The order of the low levels of two electrons on five charges 3/4 (line, R = 2.5 bohr)

Two electrons move in the continuum around fixed point charges: X(1), X(2), X(3), X(4) and X(5) lie on a line in that order, with spacing R, where R = 2.5. In atomic units Ĥ = h₁ + h₂ + 1/r₁₂, with h = −∇²/2 − (3/4)/r_X(1) − (3/4)/r_X(2) − (3/4)/r_X(3) − (3/4)/r_X(4) − (3/4)/r_X(5). Energies omit the Coulomb energy among the centres, 4·(9/16)/2.5 + 3·(9/16)/5 + 2·(9/16)/7.5 + (9/16)/10 ≈ 1.444. The point group is D∞h, of whose rotations about the z axis only multiples of 45° are used to sort the states. Levels are numbered 1¹Σg⁺, 2¹Σg⁺, … in each sector. How much of their order can be proved?

Bounds are rounded outwards (lower ones down, upper ones up). Gaps come from the printed numbers.

The states of h below −0.36 are counted by the eigenvalues above 1 of its Birman–Schwinger kernel. Expanding that in 1425 Sturmians, with a bound on the rest, shows that eigenvalue number 24 is at most 0.986, so there are only 23: 5×σg + 4×σu + 3×πu + 2×πg + δg + δu. Gaussian orbitals |i⟩ approximate those, and 2×σg + πg more allow for correlation. Bounds on their residuals prove h ≥ Σ eᵢ|i⟩⟨i| − 0.36(1 − P), where P projects on all 27. These are the main ones used below, with their radius about the centre of charge, their mean inverse distance from each kind of centre (which shows where they sit) and their e:

orbital | √⟨r²⟩ | ⟨1/r_X(1)⟩ | ⟨1/r_X(2)⟩ | ⟨1/r_X(3)⟩ | e
1σg | 2.34 | 0.23 | 0.48 | 0.70 | −1.2186
1σu | 3.45 | 0.31 | 0.52 | 0.35 | −1.0842
2σg | 4.08 | 0.39 | 0.36 | 0.45 | −0.9325
2σu | 4.82 | 0.43 | 0.33 | 0.28 | −0.7594
1πu | 3.5 | 0.19 | 0.30 | 0.36 | −0.7104
1πg | 4.6 | 0.22 | 0.27 | 0.25 | −0.5927
4σg | 4.6 | 0.18 | 0.24 | 0.32 | −0.5771

Without repulsion a configuration has its bare energy, the sum of its e. A state with an electron outside P is only known to lie above −1.2186 − 0.36 = −1.5786, a ceiling on every bound from these orbitals. Bazley's projection restores part of the repulsion: by Cauchy–Schwarz, 1/r₁₂ is at least the operator that is (Q r₁₂ Q)⁻¹ on a set Q of configurations and 0 elsewhere, so that replacement lowers every level. Here Q holds all 729 products, and the true Ĥ in the same space gives upper bounds (33 s). Each gap is relative to the level's distance below the one-electron ion at −1.218.

level | leading configuration (uncertified) | its bare energy | lower | upper | gap
1¹Σg⁺ | (1σg)² 67% | −1.2186 − 1.2186 = −2.4372 | −2.107 | −2.100 | 0.79%
1³Σu⁺ | 1σg 1σu 92% | −1.2186 − 1.0842 = −2.3028 | −2.081 | −2.078 | 0.35%
1¹Σu⁺ | 1σg 1σu 71% | −1.2186 − 1.0842 = −2.3028 | −1.953 | −1.943 | 1.4%
1³Σg⁺ | 1σg 2σg 92% | −1.2186 − 0.9325 = −2.1511 | −1.917 | −1.912 | 0.72%
2¹Σg⁺ | (1σu)² 36% | −1.0842 − 1.0842 = −2.1684 | −1.896 | −1.879 | 2.6%
2³Σu⁺ | 1σu 2σg 81% | −1.0842 − 0.9325 = −2.0167 | −1.812 | −1.805 | 1.2%
3¹Σg⁺ | 1σg 2σg 42% | −1.2186 − 0.9325 = −2.1511 | −1.795 | −1.781 | 2.5%
3³Σu⁺ | 1σg 2σu 87% | −1.2186 − 0.7594 = −1.9780 | −1.755 | −1.744 | 2.1%
2¹Σu⁺ | 1σg 2σu 32% | −1.2186 − 0.7594 = −1.9780 | −1.736 | −1.713 | 4.6%
1³Πu | 1σg 1πu 88% | −1.2186 − 0.7104 = −1.9290 | −1.681 | −1.674 | 1.5%
1¹Πu | 1σg 1πu 76% | −1.2186 − 0.7104 = −1.9290 | −1.656 | −1.646 | 2.3%
2³Σg⁺ | 1σu 2σu 72% | −1.0842 − 0.7594 = −1.8436 | −1.647 | −1.633 | 3.4%
4¹Σg⁺ | (2σg)² 30% | −0.9325 − 0.9325 = −1.8650 | −1.647 | −1.632 | 3.6%
3¹Σu⁺ | 1σu 2σg 42% | −1.0842 − 0.9325 = −2.0167 | −1.645 | −1.612 | 8.4%
1¹Πg | 1σg 1πg 60% | −1.2186 − 0.5927 = −1.8113 | −1.623 | −1.619 | 1.0%
1³Πg | 1σg 1πg 66% | −1.2186 − 0.5927 = −1.8113 | −1.613 | −1.609 | 1.0%
3³Σg⁺ | 1σg 4σg 67% | −1.2186 − 0.5771 = −1.7957 | −1.592 | −1.583 | 2.5%

The same calculation puts every other level at −1.582 or above, so exactly 7·1 + 2·2 + 6·3 + 2·6 = 41 states lie lower, counting each level's spin and spatial degeneracy. The proved order is 1¹Σg⁺ < 1³Σu⁺ < 1¹Σu⁺ < 1³Σg⁺ < 2¹Σg⁺ < 2³Σu⁺ < 3¹Σg⁺ < 3³Σu⁺ < 2¹Σu⁺ < 1³Πu < {1¹Πu, 2³Σg⁺, 4¹Σg⁺, 3¹Σu⁺, 1¹Πg, 1³Πg} < 3³Σg⁺, with chains of overlapping enclosures in braces. Within braces, 1¹Πu lies below 3¹Σu⁺ and 1¹Πg; 2³Σg⁺ and 4¹Σg⁺ lie below 1¹Πg; 1¹Πg lies below 1³Πg.

Separate Temple–Lehmann bounds with correlated Gaussians narrow 1¹Σg⁺ to [−2.1013806, −2.1013636], 1³Σu⁺ to [−2.07855369, −2.07854468], 1¹Σu⁺ to [−1.9455619, −1.9455365], 2³Σu⁺ to [−1.806397, −1.806353] and 3³Σu⁺ to [−1.748113, −1.748037].

Where one configuration makes up at least half of both a triplet and a singlet of the same symmetry, the best of these enclosures test Hund's rule. The means are those of the pure configuration in each spin:

configuration | levels | ⟨r₁₂⟩ | ⟨1/r₁₂⟩ | singlet − triplet | lower level
1σg 1σu | 1³Σu⁺, 1¹Σu⁺ | 4.68, 2.85 | 0.248, 0.472 | [0.13298278, 0.13301719] | triplet
1σg 1πu | 1³Πu, 1¹Πu | 4.11, 3.65 | 0.285, 0.355 | [0.018, 0.035] | triplet
1σg 1πg | 1³Πg, 1¹Πg | 4.82, 4.75 | 0.245, 0.269 | [−0.014, −0.006] | singlet